Barta's bound for the Heisenberg model on a 14-site fragment of the honeycomb lattice

For 14 spins 1/2, H = Σ Sᵢ·Sⱼ over 15 bonds: 1–2, 1–4, 2–5, 3–4, 4–6, 5–7, 6–7, 7–8, 8–9, 8–10, 9–11, 10–13, 11–12, 11–14, 13–14. Bound the lowest energy E with total Sᶻ = 0, and the step from E to the lowest energy with Sᶻ = 1.

Bounds are rounded outwards (lower ones down, upper ones up) unless marked “about”. Errors and the step's range come from the printed bounds.

Rotating the sublattice {1,3,5,6,8,11,13} by π about z (Marshall) makes every exchange element −1/2, so E ≥ min Hψ/ψ for any ψ > 0 on the 3432 configurations with 7 spins down. By Lieb–Mattis the ground state has spin (7 − 7)/2 = 0, so E is its energy. If a counts antiparallel bonds, ψ = 1 has Hψ/ψ = 3.75 − a. As a is at most 15 and averages 15×2×7×7/(14×13) = 105/13, −11.25 ≤ E ≤ −4.326.

Take ψ = tᵃ with t = 1.39. Exchanging an antiparallel bond's spins adds −½t^(the change in a) to the diagonal energy. The worst configuration at each a:
a | configurations | down spins of the worst | Hψ/ψ
15 | 2 | {1,3,5,6,8,11,13} | −3.75 − ½(6t⁻² + 8t⁻³ + t⁻⁴) ≥ −6.927
13 | 22 | {2,3,5,6,8,11,13} | −2.75 − ½(t² + 1 + 2t⁻¹ + 3t⁻² + 5t⁻³ + t⁻⁴) ≥ −6.777
12 | 84 | {1,3,5,7,8,11,13} | −2.25 − ½(t³ + 2 + 3t⁻¹ + 4t⁻² + 2t⁻³) ≥ −7.080
11 | 230 | {1,3,5,7,9,11,13} | −1.75 − ½(2t + 5 + 2t⁻¹ + 2t⁻²) ≥ −6.877
10 | 444 | {2,3,5,6,9,11,13} | −1.25 − ½(t³ + t² + t + 3 + 3t⁻¹ + t⁻²) ≥ −7.092
9 | 642 | {2,4,6,9,10,11,12} | −0.75 − ½(2t³ + t + 3 + 2t⁻¹ + t⁻²) ≥ −6.609
8 | 700 | {1,3,5,7,8,10,12} | −0.25 − ½(2t³ + 2t² + 2 + t⁻¹ + t⁻²) ≥ −6.487
7 | 610 | {1,2,3,8,9,10,11} | 0.25 − ½(t⁴ + 2t² + 2t + 2) ≥ −5.939
6 | 388 | {2,3,5,7,8,10,12} | 0.75 − ½(2t³ + 4t²) ≥ −5.800
5 | 222 | {1,2,3,4,8,9,10} | 1.25 − ½(t⁴ + 2t³ + 2t²) ≥ −5.235
4 | 80 | {1,3,4,6,7,8,9} | 1.75 − ½(3t³ + t²) ≥ −3.245
3 | 6 | {1,2,4,5,6,7,12} | 2.25 − ½(t⁴ + 2t²) ≥ −1.549
1 | 2 | {1…7} | 3.25 − ½(t⁴) ≥ 1.383
So E ≥ −7.092. Raising t worsens the row a = 10, and lowering it a = 12. Numerically, those values of a hold 16% and 21% of the true state's weight.

For comparison, H is the sum of the stars of 1, 2 and 3 bonds around {1,3,5,6,8,11,13}, with the minima −(1 + 2)/4, −(2 + 2)/4 and −(3 + 2)/4, so E ≥ −0.75 − 4×1 − 2×1.25 = −7.25.

The eigenvector certifies −6.23910 ≤ E ≤ −6.23909. Barta's and Rayleigh's bounds, each optimized, with parameters counted after symmetry and errors relative to that upper end:
  tᵃ (1 parameter): −7.081 (13%) and −6.007 (3.7%)
  a factor per bond (8 parameters): −6.711 (7.6%) and −6.070 (2.7%)
  + pairs at distance 2 (18 parameters, 0.2 s): −6.634 (6.3%) and −6.139 (1.6%)
  + all pairs (42 parameters, 0.4 s): −6.429 (3.0%) and −6.200 (0.63%)
Rayleigh's best t is about 1.603, and at its unrounded value Barta's bound is about −8.7.

With 6 spins down, such functions give [−6.353, −6.166]. So by them alone the singlet–triplet gap lies between −6.353 + 6.2 = −0.153 and −6.166 + 6.429 = 0.263, which doesn't even show its sign. That sector's eigenvector certifies [−6.17900, −6.17899], and the two eigenvectors narrow the difference to [0.06009, 0.06011].